Weighted clusters for the spin-1/2 XXZ model on the frustrated bilayer anisotropic triangular lattice, J = (0.5, 0.4, 1, 0.4, 1), Δ = 1.5

Spins 1/2 sit on the infinite frustrated bilayer anisotropic triangular lattice. Its 2D cell has two sites (A1, A2), and A1(0,1) is A1 shifted by (0,1) cells. Each cell's 13 bonds form five symmetry classes:
class 1, J₁ = 0.5: A1–A1(0,1), A1–A1(1,−1), A2–A2(0,1), A2–A2(1,−1) (in a layer, making separate nets)
class 2, J₂ = 0.4: A1–A1(1,0), A2–A2(1,0) (in a layer, making chains)
class 3, J₃ = 1: A1–A2 (rungs, making dimers)
class 4, J₄ = 0.4: A1–A2(0,1), A1–A2(0,−1), A1–A2(1,−1), A1–A2(−1,1) (diagonals between the layers, making separate nets)
class 5, J₅ = 1: A1–A2(1,0), A1–A2(−1,0) (diagonals between the layers, making chains)
H = Σ J (SˣᵢSˣⱼ + SʸᵢSʸⱼ + Δ SᶻᵢSᶻⱼ) counts each bond once, with Δ = 1.5 and ħ = 1. Bound the ground-state energy per site, e.

Bounds are rounded outwards (lower ones down, upper ones up). Gaps and percentages come from the printed numbers.

Let t₁, t₂, t₃, t₄, t₅ be the means of ⟨SˣSˣ + SʸSʸ⟩ over each class and z₁, z₂, z₃, z₄, z₅ those of ⟨SᶻSᶻ⟩ over each class. Then e = t₁ + 0.4 t₂ + 0.5 t₃ + 0.8 t₄ + t₅ + 1.5 z₁ + 0.6 z₂ + 0.75 z₃ + 1.2 z₄ + 1.5 z₅. One bond splits by its total Sᶻ, with levels −0.4375, 0.0625, 0.1875 in class 1; −0.35, 0.05, 0.15 in classes 2 and 4; −0.875, 0.125, 0.375 in classes 3 and 5. Term by term, e ≥ −2 × 0.4375 − 3 × 0.35 − (3/2) × 0.875 = −3.2375.

Any state bounds e from above. These repeat a unit along the given cell vectors, perhaps with commuting or disjoint gates on top, so that interval arithmetic can evaluate them on the infinite lattice.
optimized unit | repeated by | e ≤
four unentangled spins | (1,0) (1,−2) | −0.4875 + 10⁻⁶
four spins with 26 commuting gates exp(−iθSᶻSᶻ), one a bond, in local axes | (1,0) (1,−2) | −0.6081
one 16-site cluster | (3,−2) (1,2) | −0.6029
one 16-site cluster joined by three 4-site gates | (3,−2) (1,2) | −0.6213

For Anderson's cluster bound, spread one cell's total couplings, 2 for t₁, 0.8 for t₂, 1 for t₃, 1.6 for t₄, 2 for t₅, 3 for z₁, 1.2 for z₂, 1.5 for z₃, 2.4 for z₄ and 3 for z₅, over the matching terms in a cluster, to make an operator W. Averaged over its symmetry copies, ⟨W⟩ = 2e in the ground state, so e ≥ λ/2 for its lowest eigenvalue λ. The weights can be tuned, and other terms added with weights that cancel over equivalent places, since neither changes that average. These are six of 50 clusters tried with tuned weights, each the best trade-off of bound and simplicity in its size range, except V, picked as a weaker contrast:
I, a tetrahedron with two of its 20 neighbours: A1, A2, A2(0,1), A2(−1,1), A1(1,0), A1(−1,0)
II, a 6-site simplex with two of its 18 neighbours: A1, A2, A1(1,0), A1(0,1), A2(1,0), A2(0,1), A1(1,1), A1(−1,1)
III, a 6-site simplex with four of its 18 neighbours: A1, A2, A1(1,0), A1(0,1), A2(1,0), A2(0,1), A1(1,1), A1(−1,1), A2(1,1), A2(−1,1)
IV, a 6-site simplex with six of its 18 neighbours: A1, A2, A1(1,0), A1(0,1), A2(1,0), A2(0,1), A1(1,1), A1(−1,1), A2(1,1), A2(−1,1), A1(0,2), A1(−1,2)
V, a tetrahedron with eight of its 16 neighbours: A1, A2, A1(1,0), A2(1,0), A1(0,1), A2(0,1), A1(1,−1), A2(1,−1), A1(−1,0), A2(−1,0), A1(2,0), A2(2,0)
VI, a class-3 bond with its twelve neighbours: A1, A2, A1(1,0), A1(−1,0), A2(1,0), A2(−1,0), A1(0,1), A1(0,−1), A2(0,1), A2(0,−1), A1(1,−1), A1(−1,1), A2(1,−1), A2(−1,1)

The table has certified lower bounds on e, with the number of free weights in brackets. The gap is from a row's best bound to the best trial state's energy, relative to that energy's magnitude, 0.6213.
cluster | sites | bonds by class | equal weights | tuned weights | added pair terms | added four-site terms | gap | seconds
I | 6 | 2+3+1+4+2 | −0.9001 | −0.8472 (4) | none free | −0.8444 (6) | 36% | 0.2
II | 8 | 6+4+3+6+4 | −0.8478 | −0.7119 (16) | none free | −0.6976 (137) | 12% | 1
III | 10 | 8+6+5+8+6 | −0.8014 | −0.6961 (12) | none free | not run | 12% | 0.7
IV | 12 | 12+7+5+12+6 | −0.8349 | −0.6667 (36) | −0.6659 (46) | not run | 7.2% | 8
V | 12 | 8+6+6+8+6 | −0.8971 | −0.7072 (8) | none free | not run | 14% | 2
VI | 14 | 16+8+7+16+8 | −0.8047 | −0.6611 (12) | none free | not run | 6.4% | 7
On VI, tuned weights close 78% of the gap from −0.8047 and added pair terms none. The 10 sites of III beat the 12 of V by 0.0111.

Number the sites of I from 1 to 6. Each row's terms share its weight evenly.
for | terms | equal weight | mean in a ground state of that W | tuned weight
t₁ | 2–3, 2–4 | 2 | −0.170 | 2
t₂ | 1–5, 1–6 | 8/15 | −0.085 | 0.514
t₂ | 3–4 | 4/15 | 0.116 | 0.286
t₃ | 1–2 | 1 | 0.103 | 1
t₄ | 1–3, 1–4 | 0.8 | −0.286 | 0.852
t₄ | 3–5, 4–6 | 0.8 | 0.065 | 0.748
t₅ | 2–5, 2–6 | 2 | −0.215 | 2
z₁ | 2–3, 2–4 | 3 | −0.153 | 3
z₂ | 1–5, 1–6 | 0.8 | −0.130 | 0.898
z₂ | 3–4 | 0.4 | 0.134 | 0.302
z₃ | 1–2 | 1.5 | 0.110 | 1.5
z₄ | 1–3, 1–4 | 1.2 | −0.187 | 0.744
z₄ | 3–5, 4–6 | 1.2 | 0.157 | 1.656
z₅ | 2–5, 2–6 | 3 | −0.187 | 3
Equal weights let z₄ be −0.187 on 1–3 but 0.157 on the equivalent 3–5. Tuning gives these two terms the weights 0.37 and 0.83, and both means become −0.078 in a mixture of the tuned W's lowest states. For total Sᶻ = 0, 1, 2, 3, W's lowest levels are −1.6943, −1.6942, −1.3713, 2.7750. With these rounded weights, interval Cholesky factorization proves W ≥ −1.6944, so e ≥ −0.8472.

The best lower bound is the table's entry for VI with tuned weights, whose certificate isn't printed. So −0.6611 ≤ e ≤ −0.6213, which is 0.1338 to 0.1736 below the unentangled state's −0.4875. Diagonalizing 16 sites with periods (3,−2) (1,2) gives an uncertified −0.6442.
uncertified mean | optimum of cluster VI | best trial state | difference × coefficient in e
t₁ | −0.0643 | −0.0251 | 0.0392
t₂ | 0.0839 | 0.0491 | −0.0139
t₃ | −0.1600 | −0.1554 | 0.0023
t₄ | 0.0301 | 0.0140 | −0.0129
t₅ | −0.2324 | −0.1635 | 0.0689
z₁ | −0.1045 | −0.1645 | −0.0900
z₂ | 0.1071 | 0.1684 | 0.0368
z₃ | −0.1316 | −0.1936 | −0.0465
z₄ | 0.0879 | 0.1632 | 0.0904
z₅ | −0.1708 | −0.1938 | −0.0345
The last column adds up to 0.0398, which is cluster VI's gap.

Retuning cluster IV, without added terms, at other values of Δ gives these bounds, beside some of its uncertified means:
Δ | e ≥ | z₁ | z₂ | z₃ | z₄ | z₅
0 | −0.4141 | −0.02 | 0.01 | −0.05 | 0.01 | −0.08
0.5 | −0.4794 | −0.02 | 0.03 | −0.07 | 0.002 | −0.10
1 | −0.5626 | −0.04 | 0.05 | −0.08 | 0.02 | −0.14
2 | −0.7886 | −0.15 | 0.15 | −0.17 | 0.14 | −0.19
2.5 | −0.9243 | −0.19 | 0.18 | −0.20 | 0.18 | −0.21
3.5 | −1.2182 | −0.22 | 0.22 | −0.22 | 0.22 | −0.23
Used as a trial state at another Δ, the original ground state has energy e + (z₁ + 0.4 z₂ + 0.5 z₃ + 0.8 z₄ + z₅)(Δ − 1.5), which can't be below that row's bound. Since e ≤ −0.6213, Δ = 3.5 gives z₁ + 0.4 z₂ + 0.5 z₃ + 0.8 z₄ + z₅ ≥ (−1.2182 + 0.6213)/2 ≥ −0.299 and Δ = 0.5 gives z₁ + 0.4 z₂ + 0.5 z₃ + 0.8 z₄ + z₅ ≤ (−0.4794 + 0.6213)/(−1) ≤ −0.141.